Building a superpotential for a soft-core van der Waals well, one function at a time

In the continuum in three dimensions, H = −∇² + V(r) (ħ = 1, mass ½), with V(r) = −50/(1 + r⁶). Bound the lowest level E with ℓ = 0 and with ℓ = 1 by factorizing H. Errors are relative to the binding energy.

Bounds are rounded outwards (lower ones down, upper ones up). Errors come from the printed numbers, unless stated otherwise.

For ℓ = 0 and any φ(r), let A = d/dr − 1/r + φ. On reduced radial functions H = A†A + L, where L = V + φ′ + 2φ/r − φ², so E ≥ inf L (Barta), as A†A ≥ 0. If the solution of Au = 0 has a finite norm and energy, it gives the upper bound ⟨L⟩. Maximizing inf L is a convex problem. Of 27 candidate terms, each step adds the one that does best and can be rounded and proved in interval arithmetic, with near ties going to the shorter formula. A few of the others, picked by rank, are compared with it, using unrounded and uncertified optima. The tables give each step's bounds, L at a few radii, and the time to round and prove the lower bound. Errors are measured from the middle of the node count's interval.

1. Alone, r/(4 + r²) leaves an error of 7.1%. Using r e^(−0.25r²) instead would make it about the same, and using r/√(4 + r²) instead would make it 1.1 times as large. With φ = 17r/(4 + r²), L = 51/(4 + r²) − 323r²/(4 + r²)² − 50/(1 + r⁶) ≥ −42.2, tightest at r ≈ 0.59. Here u = r (4 + r²)^(−17/2).
2. Adding r/(1 + r²) removes 54% of the error. That gain would be 82% as large with r e^(−r²), under 1% with 1/√r and under 1% with a constant. With φ = 36r/(4 + r²) − 5.9r/(1 + r²), L = −17.7/(1 + r²) + 108/(4 + r²) − 23.01r²/(1 + r²)² + 424.8r²/((1 + r²)(4 + r²)) − 1368r²/(4 + r²)² − 50/(1 + r⁶) ≥ −40.7, tightest at r ≈ 0 and 0.56. Here u = r (4 + r²)⁻¹⁸ (1 + r²)^(2.95).
3. Adding r e^(−0.25r²) removes 33% of the error. That gain would be 81% as large with r/√(4 + r²), under 1% with e^(−r) and under 1% with a constant. With φ = 21r/(4 + r²) − 8r/(1 + r²) + 6r e^(−0.25r²), L = −24/(1 + r²) + 63/(4 + r²) − 48r²/(1 + r²)² + 336r²/((1 + r²)(4 + r²)) − 483r²/(4 + r²)² − 50/(1 + r⁶) + 18e^(−0.25r²) − 3r²e^(−0.25r²) + 96r²e^(−0.25r²)/(1 + r²) − 252r²e^(−0.25r²)/(4 + r²) − 36r²e^(−0.5r²) ≥ −40.28, tightest at r ≈ 0 and 0.64.
4. Adding r e^(−r) removes 63% of the error. That gain would be 94% as large with r/√(0.04 + r²). With φ = −15r/(4 + r²) − 20r/(1 + r²) + 18.8r e^(−0.25r²) + 10.04r e^(−r), φ′ = 15(2 + r)(r − 2)/(4 + r²)² + 20(1 + r)(r − 1)/(1 + r²)² + 9.4(2 − r²)e^(−0.25r²) + 10.04(1 − r)e^(−r) and L ≥ −39.74, tightest at r ≈ 0.29 and 0.68.

A validated node count gives −39.4185 < E < −39.4184.
step | lower | error | upper | error | L(0.09) | L(0.3) | L(0.51) | L(0.74) | L(1) | time
1 | −42.2 | 7.1% | −38.44 | 2.5% | −37.4 | −39.2 | −41.8 | −40.3 | −27.7 | 10 ms
2 | −40.7 | 3.3% | −39.07 | 0.88% | −40.6 | −40.3 | −40.6 | −39.1 | −30.2 | 30 ms
3 | −40.28 | 2.2% | −39.363 | 0.14% | −40.13 | −39.46 | −39.83 | −39.79 | −34.14 | 40 ms
4 | −39.74 | 0.82% | u ∉ L² | – | −37.65 | −39.72 | −39.46 | −39.64 | −37.27 | 70 ms

Refitting without one term multiplies the final unrounded error by 1.2 (r/(4 + r²)), 5.8 (r/(1 + r²)), 4.0 (r e^(−0.25r²)) and 2.7 (r e^(−r)). At step 4 the dual optimum (uncertified), the lowest-energy distribution that these terms can't rule out, puts probabilities 0.4457, 0.5403, 0.0134 and 0.0006 at r ≈ 0.303, 0.685, 1.46 and 4.49. Its ⟨r⟩ ≈ 0.527 and ⟨V⟩ ≈ −46.8 compare with the true 0.520 and −46.7.

For ℓ = 1, L = V + φ′ + 4φ/r − φ².

1. Alone, r/(4 + r²) leaves an error of 11%. Using r e^(−0.25r²) instead would make it about the same, and using r/√(1 + r²) instead would make it 1.2 times as large. With φ = 23r/(4 + r²), L = 115/(4 + r²) − 575r²/(4 + r²)² − 50/(1 + r⁶) ≥ −33.2, tightest at r ≈ 0.69. Here u = r² (4 + r²)^(−23/2).
2. Adding r/√(0.25 + r²) removes 45% of the error. That gain would be 87% as large with r e^(−4r²). With φ = 37r/(4 + r²) − 2.78r/√(0.25 + r²), L = −13.9/√(0.25 + r²) − 7.7284r²/(0.25 + r²) + 185/(4 + r²) + 2.78r²/(0.25 + r²)^(3/2) + 205.72r²/((4 + r²)√(0.25 + r²)) − 1443r²/(4 + r²)² − 50/(1 + r⁶) ≥ −31.7, tightest at r ≈ 0 and 0.69.
3. Adding r e^(−2r) removes 17% of the error. That gain would be 92% as large with e^(−0.5r). With φ = 47r/(4 + r²) − 5.5r/√(0.25 + r²) + 3.6r e^(−2r), φ′ = −47(2 + r)(r − 2)/(4 + r²)² − 11/(1 + 4r²)^(3/2) + 3.6(1 − 2r)e^(−2r) and L ≥ −31.4, tightest at r ≈ 0.16 and 0.69.

A validated node count gives −29.889 < E < −29.888.
step | lower | error | upper | error | L(0.2) | L(0.45) | L(0.64) | L(0.86) | L(1) | time
1 | −33.2 | 11% | −29.56 | 1.1% | −22.9 | −28.8 | −32.8 | −30.3 | −25.0 | 10 ms
2 | −31.7 | 6.1% | u ∉ L² | – | −30.1 | −29.6 | −31.5 | −29.5 | −25.5 | 30 ms
3 | −31.4 | 5.1% | u ∉ L² | – | −31.2 | −30.0 | −31.2 | −29.2 | −25.6 | 70 ms

These factorizations alone put the excitation energy between 7.9 and 10.2.